(A + E)⊗e pseudo-Jahn–Teller model: lowest level of a sector

A level |s⟩ (σz = −1) and two degenerate levels |i⟩ (σz = +1) are mixed by two degenerate vibrations aᵢ. Their number of quanta, N = Σaᵢ†aᵢ, has no cut-off, and in units of one quantum
H = N + 0.1σz + 0.8Σᵢ(|s⟩⟨i| + |i⟩⟨s|)(aᵢ + aᵢ†).
Enclose the lowest energy E among the states that H connects to |s⟩ with no quanta.

Bounds are rounded outwards (lower ones down, upper ones up). Gaps, misses and percentage errors come from the printed numbers.

Rotations and reflections leave one state for each N: (Σaᵢ†²)ʲ on the starting state for N = 2j, and Σaᵢ†|i⟩⟨s| on that for N = 2j+1. Raising an |s⟩ state gives Σaᵢaᵢ† = N + 2 as the squared norm, and lowering it gives N. In this chain d(n) = ⟨n|H|n⟩ and β(n) = ⟨n−1|H|n⟩², counting sites from 0.
d(2j) = 2j − 0.1, β(2j) = 0.64(2j).
d(2j+1) = (2j+1) + 0.1 = 2j + 1.1, β(2j+1) = 0.64(2j+2).
Thus d = −0.1, 1.1, 1.9, 3.1, 3.9, 5.1, 5.9, 7.1, … and β = 0, 1.28, 1.28, 2.56, 2.56, 3.84, 3.84, 5.12, ….

For any weight q > 0, a link can lower the energy by at most qψ(n)² + (β/q)ψ(n−1)², by a completed square. So H ≥ diag R, with R(n) = d(n) − q(n) − β(n+1)/q(n+1) and q(0) = 0. The weights q(2j) = 2j and q(2j+1) = 0.64(2j+2) give
R(2j) = 2j − 0.1 − 2j − 1 = −1.1,
R(2j+1) = 2j + 1.1 − 0.64(2j+2) − 0.64 = 0.72j − 0.82.
So R = −1.1, −0.82, −1.1, −0.1, −1.1, … and E ≥ R(0) = −1.1.

Now keep sites 0 to 5 exact. For the tail, q(2j) = 0.8(2j) and q(2j+1) = 0.8(2j+2) give
R(2j) = 2j − 0.1 − 0.8(2j) − 0.8 = 0.4j − 0.9,
R(2j+1) = 2j + 1.1 − 0.8(2j+2) − 0.8 = 0.4j − 1.3.
Beyond site 5, R(n) ≥ R(7) = −0.1 ≥ x = −0.972, so there the pivots of H − x, eliminated inwards by p(n) = d(n) − x − β(n+1)/p(n+1), are at least q(n). From q(6) = 4.8, rounding down:
p(5): 6.072 − 3.84/4.8 → 5.272
p(4): 4.872 − 3.84/5.272 → 4.143
p(3): 4.072 − 2.56/4.143 → 3.454
p(2): 2.872 − 2.56/3.454 → 2.13
p(1): 2.072 − 1.28/2.13 → 1.471
p(0): 0.872 − 1.28/1.471 → 0.001
All are positive, so E ≥ −0.972. The state ψ = (50, −38, 20, −9, 4, −1) has Σψ² = 4442 and Σdψ² = −250 + 1588.4 + 760 + 251.1 + 62.4 + 5.1 = 2417, and the links subtract 2(1900√1.28 + 760√1.28 + 180√2.56 + 36√2.56 + 4√3.84) ≥ 6725.7, so ⟨H⟩ ≤ (2417 − 6725.7)/4442 ≤ −0.969.

The coupling lowers the level by S = d(0) − E ≈ 0.871. Each row is a separate certificate, whose pivots keep more digits than the worked ones.
last site kept | lower (pivots) | upper (chain cut there) | gap/S | time
1 | −1.05 | −0.78 | 0.31 | 2 ms
2 | −0.977 | −0.918 | 0.068 | 2 ms
4 | −0.9711 | −0.9690 | 0.0024 | 3 ms
5 | −0.97088 | −0.97059 | 3.3e-4 | 4 ms
7 | −0.9708057 | −0.9708029 | 3.2e-6 | 4 ms
9 | −0.970804974 | −0.970804958 | 1.8e-8 | 2 ms

The bound −1.1 misses by 15% of S, of which 87% is ⟨R⟩ − R(0) and 13% the dropped squares. Uncertified, ⟨N⟩ ≈ 0.588 and ⟨σz⟩ ≈ −0.302.

Second-order perturbation theory about site 0 gives −0.1 − 1.28/1.2 ≈ −1.1667, which is too low by 22% of S. Fourth order adds (1.28/1.2²)(1.28/1.2 − 1.28/2) ≈ 0.3793, and the sum, −0.7874, is too high by 21% of S.

With the couplings scaled by λ, new round weights, and the miss and S taken from each row's upper bound:
λ | bound from the least R | E | its miss/S
0.25 | −0.1800 | [−0.1653, −0.1652] | 23%
0.5 | −0.35000 | [−0.34771, −0.34770] | 0.93%
1.5 | −1.9400 | [−1.8641, −1.8640] | 4.3%
2 | −3.300 | [−3.026, −3.025] | 9.4%
3 | −6.500 | [−6.249, −6.248] | 4.1%